Testing a local energy checked on a grid for a well between two plateaus

(a) A particle on the line has H = −d²/dx² + V with V = 9 tanh⁴x + 2 tanh³x + 4 tanh²x (ħ²/2m = 1). E₀ is its lowest energy. Put t = tanh x ∈ (−1, 1), so that t′ = 1 − t² and V = 9t⁴ + 2t³ + 4t², which tends to 11 on the left and 15 on the right. Let C be the least value of Hξ/ξ at t = −1/2, 0 and 1/2, where ξ > 0 has −ξ′/ξ = 7t³/2 + 5t/2. Prove or refute the claim E₀ ≥ C.
(b) A particle on the line has H = −d²/dx² + V with V = 9 tanh⁴x + 2 tanh³x + 20 tanh²x (ħ²/2m = 1). Put t = tanh x ∈ (−1, 1), so that t′ = 1 − t² and V = 9t⁴ + 2t³ + 20t², which tends to 27 on the left and 31 on the right. Let C be the least value of Hξ/ξ at t = −1/2, 0 and 1/2, where ξ > 0 has −ξ′/ξ = 2t³ + 4t. The rest is as in (a).
(c) A particle on the line has H = −d²/dx² + V with V = 9 tanh⁴x + 2 tanh³x + 60 tanh²x (ħ²/2m = 1). Put t = tanh x ∈ (−1, 1), so that t′ = 1 − t² and V = 9t⁴ + 2t³ + 60t², which tends to 67 on the left and 71 on the right. Let C be the least value of Hξ/ξ at t = −1/2, 0 and 1/2, where ξ > 0 has −ξ′/ξ = 8t − 6t³. The rest is as in (a).

Bounds are rounded outwards (lower ones down, upper ones up), and in the proof C is rounded towards E₀. Gaps and percentages come from the rounded numbers as printed.

(a) The local energy is 9t⁴ + 2t³ + 4t² + (−21t⁴/2 + 8t² + 5/2) − (49t⁶/4 + 35t⁴/2 + 25t²/4) = −49t⁶/4 − 19t⁴ + 2t³ + 23t²/4 + 5/2, with the values
  t = −1/2: −49/256 − 19/16 − 1/4 + 23/16 + 5/2 = 591/256
  t = 0: 5/2
  t = 1/2: −49/256 − 19/16 + 1/4 + 23/16 + 5/2 = 719/256
so C = 591/256 > 2.308. But as t → −1 it tends to −49/4 − 19 − 2 + 23/4 + 5/2 = −25, which is lower, so Barta's inequality with ξ does not give C.

Take ψ = φ = (sech x)^(8/3), so that ψ′/φ = −8t/3. Averaging over the normalized φ², (n + 16/3)⟨tⁿ⁺¹⟩ = n⟨tⁿ⁻¹⟩, so ⟨t²⟩ = 3/19, ⟨t³⟩ = 0 and ⟨t⁴⟩ = 27/475. Then
  kinetic = ⟨64t²/9⟩ = 64/57
  potential = ⟨9t⁴ + 2t³ + 4t²⟩ = 243/475 + 12/19 = 543/475
and E₀ ≤ 64/57 + 543/475 = 3229/1425 < 2.266. That is less than C, so the claim is false.

A valid lower bound. For real W(x), integrating ‖ψ′ + Wψ‖² by parts gives H = A†A + U, with A = d/dx + W and U = V + W′ − W². As A†A ≥ 0, E₀ ≥ inf U, and a number lies under U if the difference can be written with no negative term. With W = bt³ + at, U = −b²t⁶ + (−2ab − 3b + 9)t⁴ + 2t³ + (−a² − a + 3b + 4)t² + a, and inf U is largest near a = 2.06 and b = 0.925. For W = 7t³/8 + 33t/16,
  W′ = −21t⁴/8 + 9t²/16 + 33/16 and W² = 49t⁶/64 + 231t⁴/64 + 1089t²/256
  U = −49t⁶/64 + 177t⁴/64 + 2t³ + 79t²/256 + 33/16
  U − 4175/2048 = (t + 1/2)²[(49/128)(t − 1/2)² + t²(t + 1)(49/32 − 49t/64) + 71t²/256] + 49t²/1024 ≥ 0
so E₀ ≥ 4175/2048 > 2.038.

So 2.038 ≤ E₀ ≤ 2.266, a gap of 10% of the zero-point energy. Numerically (uncertified) E₀ ≈ 2.2366. On the same scale the lower bound misses it by 8.9%, and the upper by 1.3%. C ≈ 2.3086 lies above the numerical E₀ by 3.2% of that scale.

(b) The local energy is 9t⁴ + 2t³ + 20t² + (−6t⁴ + 2t² + 4) − (4t⁶ + 16t⁴ + 16t²) = −4t⁶ − 13t⁴ + 2t³ + 6t² + 4, with the values
  t = −1/2: −1/16 − 13/16 − 1/4 + 3/2 + 4 = 35/8
  t = 0: 4
  t = 1/2: −1/16 − 13/16 + 1/4 + 3/2 + 4 = 39/8
so C = 4. But as t → −1 it tends to −4 − 13 − 2 + 6 + 4 = −9, which is lower, so Barta's inequality with ξ does not give C.

With W = at, U = 9t⁴ + 2t³ + (−a² − a + 20)t² + a, and inf U is largest near a = 4.11. For W = 41t/10,
  W′ = 41/10 − 41t²/10 and W² = 1681t²/100
  U = 9t⁴ + 2t³ − 91t²/100 + 41/10
  U − 1087/270 = 9t⁴ + 2t³ − 91t²/100 + 2/27 = (t + 1/3)²[9(t − 2/9)² + 2/9] + 9t²/100 ≥ 0
so E₀ ≥ 1087/270 > 4.0259. That exceeds C, so the claim is true here.

Upper bound. The mean energy of any trial state is at least E₀. Take ψ = φ = e^(−x/10) (sech x)^(9/2), so that ψ′/φ = −9t/2 − 1/10. Averaging over the normalized φ², (n + 9)⟨tⁿ⁺¹⟩ = n⟨tⁿ⁻¹⟩ − (1/5)⟨tⁿ⟩, so ⟨t⟩ = −1/45, ⟨t²⟩ = 113/1125, ⟨t³⟩ = −11/1875 and ⟨t⁴⟩ = 709/28125. Then
  kinetic = ⟨81t²/4 + 9t/10 + 1/100⟩ = 1017/500 − 1/50 + 1/100 = 253/125
  potential = ⟨9t⁴ + 2t³ + 20t²⟩ = 709/3125 − 22/1875 + 452/225 = 62551/28125
and E₀ ≤ 253/125 + 62551/28125 < 4.2481.

So 4.0259 ≤ E₀ ≤ 4.2481, a gap of 5.2% of the zero-point energy. Numerically (uncertified) E₀ ≈ 4.24419. On the same scale the lower bound misses it by 5.1%, and the upper by 0.092%. C = 4 lies below the numerical E₀ by 5.8% of that scale.

(c) The local energy is 9t⁴ + 2t³ + 60t² + (18t⁴ − 26t² + 8) − (36t⁶ − 96t⁴ + 64t²) = −36t⁶ + 123t⁴ + 2t³ − 30t² + 8, with the values
  t = −1/2: −9/16 + 123/16 − 1/4 − 15/2 + 8 = 59/8
  t = 0: 8
  t = 1/2: −9/16 + 123/16 + 1/4 − 15/2 + 8 = 63/8
so C = 59/8 = 7.375. But at t = −1/3 it is −4/81 + 41/27 − 2/27 − 10/3 + 8 = 491/81, which is lower, so Barta's inequality with ξ does not give C.

Take ψ = φ = (sech x)^(15/2), so that ψ′/φ = −15t/2. Averaging over the normalized φ², (n + 15)⟨tⁿ⁺¹⟩ = n⟨tⁿ⁻¹⟩, so ⟨t²⟩ = 1/16, ⟨t³⟩ = 0 and ⟨t⁴⟩ = 1/96. Then
  kinetic = ⟨225t²/4⟩ = 225/64
  potential = ⟨9t⁴ + 2t³ + 60t²⟩ = 3/32 + 15/4 = 123/32
and E₀ ≤ 225/64 + 123/32 = 471/64 < 7.3594. That is less than C, so the claim is false.

A valid lower bound. With W = bt³ + at, U = −b²t⁶ + (−2ab − 3b + 9)t⁴ + 2t³ + (−a² − a + 3b + 60)t² + a, and inf U is largest near a = 7.31 and b = 0.370. For W = 2t³/5 + 73t/10,
  W′ = −6t⁴/5 − 61t²/10 + 73/10 and W² = 4t⁶/25 + 146t⁴/25 + 5329t²/100
  U = −4t⁶/25 + 49t⁴/25 + 2t³ + 61t²/100 + 73/10
  U − 73/10 = −4t⁶/25 + 49t⁴/25 + 2t³ + 61t²/100 = (100/61)t²(t + 61/100)² + (4/25)t⁴(t + 1)(1 − t) + 49t⁴/305 ≥ 0
so E₀ ≥ 73/10 = 7.3.

So 7.3000 ≤ E₀ ≤ 7.3594, a gap of 0.81% of the zero-point energy. Numerically (uncertified) E₀ ≈ 7.35832. On the same scale the lower bound misses it by 0.79%, and the upper by 0.015%. C = 7.375 lies above the numerical E₀ by 0.23% of that scale.